A three-state model of the dipole moment μ_z of ozone, bounded by hand

Ozone, O₃, lies in the yz plane, with z pointing from O along the bisector of its two equal bonds. It has O–O′ = 1.25 Å and ∠O′OO′ = 118°. Take the Coulomb Hamiltonian Ĥ of 18 electrons (6 more are frozen) in 11 orbitals: 3a₁² 2b₂² 4a₁² 5a₁² 3b₂² 1b₁² 4b₂² 6a₁² 1a₂² of Hartree–Fock (RHF) in cc-pVDZ, and the lowest 2 of the 3 virtual combinations closest to the STO-3G space. A is the dipole moment μ_z, Σqz over all charges q, about the centre of nuclear charge (in D).

Keep only the RHF determinant Φ and the normalized parts 1a₂² → 2b₁² of ĤΦ and 1b₁ → 2b₁ of AΦ. In that order, rounding defines a finite model. With rows separated by semicolons, the energy above Φ's, in 0.01 Eh, is
H = [0, 18, 0; 18, 47, 19; 0, 19, 57],
and A = −0.799 + 0.1B, with
B = [0, 0, 21; 0, 22, 0; 21, 0, −7].
Enclose ⟨B⟩ in the lowest eigenvector ψ of H, whose eigenvalue is E₀. Bounds are rounded outwards.

The bounds on s² and 2sΔ, and the second proof's energy U, are rounded up before they are used. Widths and the percentage come from the printed numbers.

Without its first row and column, H has Gershgorin discs that start at 47 − 19 = 28 and 57 − 19 = 38. By interlacing, its second eigenvalue is at least β = 28. The discs of B give −28 ≤ B ≤ 22. A trial vector with mean energy U and variance σ² is within an angle of ψ whose sine s obeys s² ≤ σ²/(σ² + (β − U)²). If B has mean b and variance Δ² in it, splitting ψ along and across it gives b − 2sΔ − s²(b + 28) ≤ ⟨B⟩ ≤ b + 2sΔ + s²(22 − b).

Φ itself has U = b = 0, σ² = 18² = 324 and Δ² = 21² = 441. So s² ≤ 324/(324 + 28²) ≈ 0.293, 2sΔ ≤ 22.8, and ⟨B⟩ lies in [−32, 30].

First-order perturbation theory gives (1, −18/47, 0/57), and 20 times that rounds to v = (20, −8, 0). Then v·v = 464, Hv = (−144, −16, −152) and Bv = (0, −176, 420), so U = −2752/464 ≈ −5.9310, σ² = 44096/464 − U² ≈ 59.857, b = 1408/464 ≈ 3.034 and Δ² = 207376/464 − b² ≈ 437.7. So s² ≤ 59.857/(59.857 + 33.931²) ≈ 0.0495, 2sΔ ≤ 9.31, and ⟨B⟩ lies in [−8, 14].

Correcting each entry but the first by its residual over H_ii − U gives (20, −8 + 63.4/52.9, 152/62.9), and 5 times that rounds to v = (100, −34, 12). Then v·v = 11300, Hv = (−612, 430, 38) and Bv = (252, −748, 2016), so U = −75364/11300 ≈ −6.66938, σ² = 560888/11300 − U² ≈ 5.1555, b = 74824/11300 ≈ 6.622 and Δ² = 4687264/11300 − b² ≈ 371.0. So s² ≤ 5.1555/(5.1555 + 34.669²) ≈ 0.00428, 2sΔ ≤ 2.53, and ⟨B⟩ lies in [3.9, 9.3].

Correcting each entry but the first by its residual over H_ii − U gives (100, −34 − 203.2/53.7, 12 − 118/63.7), and 5 times that rounds to v = (500, −189, 51). Then v·v = 288322, Hv = (−3402, 1086, −684) and Bv = (1071, −4158, 10143), so U = −1941138/288322 ≈ −6.732535, σ² = 13220856/288322 − U² ≈ 0.52745, b = 1838655/288322 ≈ 6.377 and Δ² = 121316454/288322 − b² ≈ 380.1. So s² ≤ 0.52745/(0.52745 + 34.733²) ≈ 0.000438, 2sΔ ≤ 0.817, and ⟨B⟩ lies in [5.5, 7.3].

A second proof needs no gap. If H + λB − L is positive, its mean in ψ gives λ⟨B⟩ ≥ L − E₀ ≥ L − U, with U = −6.7325 from the last v. Each L is just under the lowest eigenvalue of H + λB, found numerically, at the best of 12 round λ of each sign. For λ = 0.02 and L = −6.6092 that matrix is [6.6092, 18, 0.42; 18, 54.0492, 19; 0.42, 19, 63.4692]. Eliminating from the last row up, exactly but shown rounded, leaves [6.60642, 17.87427; 17.87427, 48.3614], and finally 6.60642 − 17.87427²/48.3614 ≈ 0.0001. All pivots are positive, so ⟨B⟩ ≥ (−6.6092 + 6.7325)/0.02 = 6.165.

For λ = −0.02 and L = −6.8758 that matrix is [6.8758, 18, −0.42; 18, 53.4358, 19; −0.42, 19, 64.0158]. Eliminating from the last row up, exactly but shown rounded, leaves [6.87304, 18.12466; 18.12466, 47.79657], and finally 6.87304 − 18.12466²/47.79657 ≈ 0.0001. All pivots are positive, so ⟨B⟩ ≤ (−6.8758 + 6.7325)/(−0.02) = 7.165.

The second proof's interval is 1.8 times narrower than the first proof's best. Together they put ⟨B⟩ in [6.165, 7.165], and this model's ⟨A⟩ in [−0.1825, −0.0825] D. Diagonalization (uncertified) gives E₀ = −6.7394, a second eigenvalue of 37.3 against β = 28, and ⟨B⟩ = 6.667, of whose size the width is 15%. With all ¹A₁ states of these orbitals, ⟨A⟩ would be −0.45; the bounds cover neither the truncation nor the rounding.